Freezing one spin at a time: a lower bound for a 12-site piece of the square lattice in the Hubbard model

The sites, with one orbital each, lie on a square grid:

 1   2   3   4
 5   6   7   8   9
    10      11  12

The 15 nearest-neighbour bonds are 1–2–3–4, 5–6–7–8–9, 11–12, 1–5, 2–6, 3–7, 4–8, 6–10, 8–11 and 9–12. The Hamiltonian is H = −t Σ hᵢⱼ + Σ εᵢnᵢ + U Σ nᵢ↑nᵢ↓, where hᵢⱼ = Σσ (c†ᵢσ cⱼσ + h.c.) hops along a bond. Here t = 1 and U = 3, so energies are in units of t. The site energy εᵢ is −2 on site 10, and 0 elsewhere.

We bound E₀, the lowest energy of this finite lattice model with 10 electrons, from below using only 12×12 matrices.

Bounds are rounded outwards (lower ones down, upper ones up), unless marked “about”. Gaps and percentages come from the printed numbers.

The one-electron levels are −2.945, −2.358, −1.844, −1.282, −0.479, −0.294, 0, 0.333, 0.676, 1.314, 2.117 and 2.762, so 10 free electrons close a shell below a gap of 0.185. Minimizing the one-body part and the interaction separately gives about −17.82. From above, the best determinant found, which breaks spin symmetry with |n↑ − n↓| up to 0.71, gives −11.328 and a Lanczos vector of spin 0 over 627,264 determinants gives E₀ ≤ −12.315, a correlation energy of 0.987.

Every multiplet has a state with five electrons of each spin. Write H = H↑ + H↓, where H↑ has the up spins' one-body terms and half of the interaction. The down electrons don't move in H↑ (a Falicov–Kimball model), so its minimum is found by freezing them on five sites, raising those by 1.5, and filling the lowest five levels. H↓ has the same minimum. There are 792 patterns, in 582 symmetry classes, and all were bounded in interval arithmetic in 0.02 s. These are the lowest eight and the highest two. A bond is cut if just one of its ends holds a frozen electron.

frozen on | equivalent patterns | bonds cut | moving electrons there | energy ≥
{1, 4, 7, 9, 11} | 1 | 11 | 0.74 | −7.3106
{4, 6, 7, 9, 11} | 1 | 11 | 0.76 | −7.3068
{1, 4, 6, 9, 11} | 1 | 12 | 0.78 | −7.2945
{1, 6, 7, 9, 11} | 1 | 11 | 0.77 | −7.2591
{1, 4, 6, 7, 9} | 2 | 11 | 0.77 | −7.2582
{1, 4, 5, 9, 11} | 1 | 8 | 0.76 | −7.2288
{4, 5, 6, 9, 11} | 1 | 10 | 0.72 | −7.2180
{2, 5, 9, 11, 12} | 1 | 7 | 0.76 | −7.2093
{1, 2, 5, 6, 10} | 1 | 2 | 1.65 | −5.7543
{1, 3, 6, 8, 10} | 1 | 12 | 1.77 | −5.7433

With {1, 4, 7, 9, 11} frozen, the filled levels are −2.761, −1.943, −1.489, −0.810 and −0.308, and the next is 0.488. Before rounding, the filled levels add up to the table's first energy, so E₀ ≥ 2×(−7.3106) = −14.6212. That closes 58% of the distance from −17.82 to the upper bound and leaves 234% of the correlation energy.

Nothing yet makes the frozen and the moving electrons share one density, as the two spins do at Sᶻ = 0 in any multiplet. Adding Σ wᵢ(nᵢ↑ − nᵢ↓) to H↑ and subtracting it from H↓ leaves H unchanged, and keeps the halves mirror images. A moving electron now pays wᵢ and a frozen one −wᵢ. The table gives mean densities per spin and site for the pattern above, each rounded on its own, and tuned values of w, with w₁ = 0.

equivalent sites | frozen | moving | trial state | w
1 | 1 | 0.13 | 0.41 | 0
2 | 0 | 0.49 | 0.39 | −0.02
3 | 0 | 0.54 | 0.39 | 0.01
4 | 1 | 0.15 | 0.31 | −0.12
5 | 0 | 0.55 | 0.40 | −0.08
6 | 0 | 0.37 | 0.39 | 0.07
7 | 1 | 0.17 | 0.31 | −0.09
8 | 0 | 0.64 | 0.39 | 0
9, 11 | 1 | 0.15 | 0.48 | −0.12
10 | 0 | 0.93 | 0.61 | 0.73
12 | 0 | 0.73 | 0.44 | −0.04

lowest patterns now | bonds cut | filled levels' sum ≥ | Σw over the pattern | energy ≥
{2, 4, 8, 10, 12} | 10 | −5.9515 | 0.55 | −6.5015
{2, 3, 6, 8, 9} | 10 | −6.5606 | −0.06 | −6.5006
{2, 7, 8, 10, 12} | 11 | −5.9175 | 0.58 | −6.4975
{1, 3, 5, 6, 9} | 9 | −6.6164 | −0.12 | −6.4964
{3, 7, 9, 10, 12} | 7 | −6.0025 | 0.49 | −6.4925
{3, 7, 9, 10, 11} | 9 | −6.0817 | 0.41 | −6.4917

So E₀ ≥ 2×(−6.5015) = −13.0030, and the gap shrinks by 70%, to 70% of the correlation energy. For other U and electron numbers N the same steps give:

U | N | a lowest pattern at w = 0 | bonds cut | E₀ ≥ | with tuned w | E₀ ≤ (determinant)
−4 | 10 | {3, 5, 8, 10, 12} | 12 | −31.726 | −31.290 | −29.469
0.5 | 10 | {1, 4, 6, 9, 11} | 12 | −17.111 | −16.725 | −16.608
2 | 10 | {4, 6, 7, 9, 11} | 11 | −15.453 | −14.144 | −13.238
4 | 10 | {1, 4, 7, 9, 11} | 11 | −13.950 | −12.223 | −10.083
8 | 10 | {1, 2, 9, 11, 12} | 5 | −12.458 | −10.556 | −7.653
16 | 10 | {1, 2, 9, 11, 12} | 5 | −11.725 | −9.670 | −6.948
3 | 4 | {1, 5} | 2 | −10.446 | −9.869 | −9.440
3 | 6 | {1, 4, 5} | 4 | −13.665 | −12.513 | −11.712
3 | 8 | {4, 5, 6, 9} | 8 | −14.835 | −13.516 | −12.229
3 | 12 | {2, 4, 5, 7, 9, 11} | 14 | −13.260 | −11.653 | −10.060
3 | 14 | {1, 2, 3, 6, 7, 8, 12} | 9 | −9.368 | −8.143 | −6.404
3 | 16 | {1, 2, 3, 5, 6, 7, 8, 9} | 5 | −3.989 | −2.957 | −1.561